The Hartree–Fock weight in methyl methacrylate, from energy moments

Methyl methacrylate, C₅H₈O₂, has the SMILES C=C(C)C(=O)OC, whose order numbers its heavy atoms. Its heavy atoms are held planar, with these (x, y, z) in Å and their images under x → −x: C1 (0, −1.45, 1.28), C2 (0, −0.14, 1.01), C3 (0, 0.93, 2.07), C4 (0, 0.37, −0.39), O5 (0, 1.56, −0.68), O6 (0, −0.61, −1.32), C7 (0, −0.16, −2.69), H on C1 (0, −2.19, 0.49), H on C1 (0, −1.81, 2.30), H on C3 (0.88, 1.58, 1.97), H on C3 (0, 0.49, 3.07), H on C7 (−0.89, 0.45, −2.89), H on C7 (0, −1.06, −3.29). π means odd in x. Ĥ is the Coulomb Hamiltonian of 8 of its 10 valence π electrons (46 electrons in all are frozen) in 8 orbitals: π₂² π₃² π₄² π₅² of Hartree–Fock (RHF) in cc-pVDZ, and the 4 virtual π combinations closest to the STO-3G space. Its rounded integrals define a finite-basis problem, not the continuum one. Energies are in mEh, with totals counted from E(RHF) = −343.743 Eh. The Fock levels are π₂ −575 (35% each on C3 and H), π₃ −534 (29% on H), π₄ −454 (44% on O6), π₅ −375 (45% on C1), π₆ 191 (34% on C1), π₇ 358, π₈ 623 (52% on H) and π₉ 654. Percentages are uncertified weights of orbitals on atoms (all H together) and, below, of vectors in excitations i → a of the RHF determinant (only the largest are listed).

ψ is the lowest of 1764 ¹A′ states (in Cs), with energy E₀. Bound w = |⟨Φ|ψ⟩|², for the RHF determinant Φ, from its Lanczos coefficients a_k (diagonal) and b_k, which encode its energy moments, and a sharp floor under the second level. Bounds are rounded outwards. Widths are taken from the printed bounds; other table entries, intermediate steps and diagnostics use unrounded values.

As exceptions, (V/D)², the share of the variance and the share of the slack come from the printed numbers.

The second ¹A′ level (49% π₅ → π₆), rounded down, is β = 328. A verified Cholesky factorization of Ĥ − β plus a rank-one term proves that only ψ lies below it (this step needs the whole matrix, and is not timed below). So w is Φ's whole weight below 328. These are the heaviest excitations in ψ, each with the norm V and mean energy D of its part of ĤΦ, and the first-order weight (V/D)² (all uncertified):
excitation | coupling V | energy D | (V/D)² | weight in ψ
π₅² → π₆² | 74 | 716 | 0.011 | 0.013
π₅² → π₆ π₇ | 70 | 993 | 0.0050 | 0.011
π₅² → π₇² | 60 | 1018 | 0.0035 | 0.0040
π₄² → π₆ π₇ | 53 | 1340 | 0.0016 | 0.0032
π₄² → π₆² | 46 | 1041 | 0.0020 | 0.0029

Their V² make up 35% of the variance, b₁² = 233.48². With a₁ = 0, Cantelli's inequality gives w ≥ 328²/(328² + 233.48²) ≈ 0.663. Next, a₂ = 1155.72, so the Ritz values are 577.86 ∓ √(577.86² + 233.48²) = −45.39 and 1201.11. As E₀ is below the first, averaging (Ĥ − 1201.11)² in Φ gives w ≤ (233.48² + 1201.11²)/1246.50² ≈ 0.964 (Gauss). For the other side, the pivots of the Lanczos matrix minus β start from d₁ = −328, with d₂ = 1155.72 − 328 + 233.48²/328 = 993.9. Closing the chain with a* = β + b₂²/d₂ = 328 + 517.63²/993.9 = 597.6 makes β an eigenvalue, with the levels −66.6, 328 and 1491.9 (Gauss–Radau) and the lowest eigenvector (1, −0.2851, 0.2222). No spectrum with these moments has less weight below β (Chebyshev–Markov–Stieltjes), so w ≥ 1/(1 + 0.2851² + 0.2222²) ≈ 0.884.

Repeating this for 9 steps (36 ms to find a_k and b_k), the lowest levels also enclose E₀ (Lehmann, Ritz). The last column uses the uncertified w = 0.93955:
k | a_k | b_k | d_k | a* | E₀ ≥ | E₀ ≤ | w ≥ | w ≤ | width/(1 − w)
1 | 0 | 233 | −328 | 162 | −166.2 | 0 | 0.663 | 1 | 5.6
2 | 1156 | 518 | 994 | 598 | −66.6 | −45.3 | 0.884 | 0.964 | 1.3
3 | 1558 | 748 | 960 | 911 | −57.2 | −52.3 | 0.922 | 0.948 | 0.43
4 | 2300 | 906 | 1390 | 919 | −54.8 | −53.7 | 0.9354 | 0.9423 | 0.11
5 | 2372 | 1234 | 1453 | 1375 | −54.36 | −54.02 | 0.9383 | 0.9409 | 0.043
6 | 2536 | 1178 | 1161 | 1522 | −54.27 | −54.15 | 0.93909 | 0.94009 | 0.017
7 | 3010 | 1242 | 1488 | 1365 | −54.226 | −54.189 | 0.93942 | 0.93979 | 0.0061
8 | 2608 | 1420 | 1244 | 1948 | −54.217 | −54.203 | 0.93950 | 0.93967 | 0.0028
9 | 2824 | 1008 | 876 | 1487 | −54.2142 | −54.2102 | 0.939536 | 0.939588 | 0.00086

At k = 3, 68% of the slack is in the lower bound, whose spectrum puts 0.045 at 328. The true second level has 1.9×10⁻⁵, and the heaviest excited levels have 0.0056 at 579 (24% π₅² → π₆²), 0.014 at 616 (33% π₅² → π₆²) and 0.0059 at 791 (37% π₅² → π₇²), uncertified. Lowering β to 137 or 22 would leave w ≥ 0.870 or 0.636. Knowing E₀ = −54.21 would give Eckart's w ≥ 328/382.21 ≈ 0.858, and Gordon's w ≤ 1/(1 + (54.21/233.48)²) ≈ 0.949, and then [0.928, 0.942] at k = 2, [0.9373, 0.9402] at k = 3 and [0.93912, 0.93977] at k = 4.

Varying C2–C4 (moving its two sides rigidly), with new orbitals each time:
C2–C4 | b₁ | a₂ | b₂ | β | w ≥ (Cantelli) | w at k = 2 | w later | heaviest excitation
1.30 Å | 231 | 1185 | 525 | 296 | 0.622 | [0.876, 0.966] | [0.9379, 0.9419] at k = 5 | 2.0% π₅² → π₆²
1.49 Å | 233 | 1156 | 518 | 328 | 0.663 | [0.884, 0.964] | [0.9383, 0.9409] at k = 5 | 1.3% π₅² → π₆²
1.60 Å | 234 | 1146 | 515 | 345 | 0.684 | [0.888, 0.963] | [0.9383, 0.9405] at k = 5 | 1.3% π₅² → π₆ π₇
1.80 Å | 235 | 1136 | 512 | 372 | 0.714 | [0.894, 0.962] | [0.9382, 0.9400] at k = 5 | 1.4% π₅² → π₆ π₇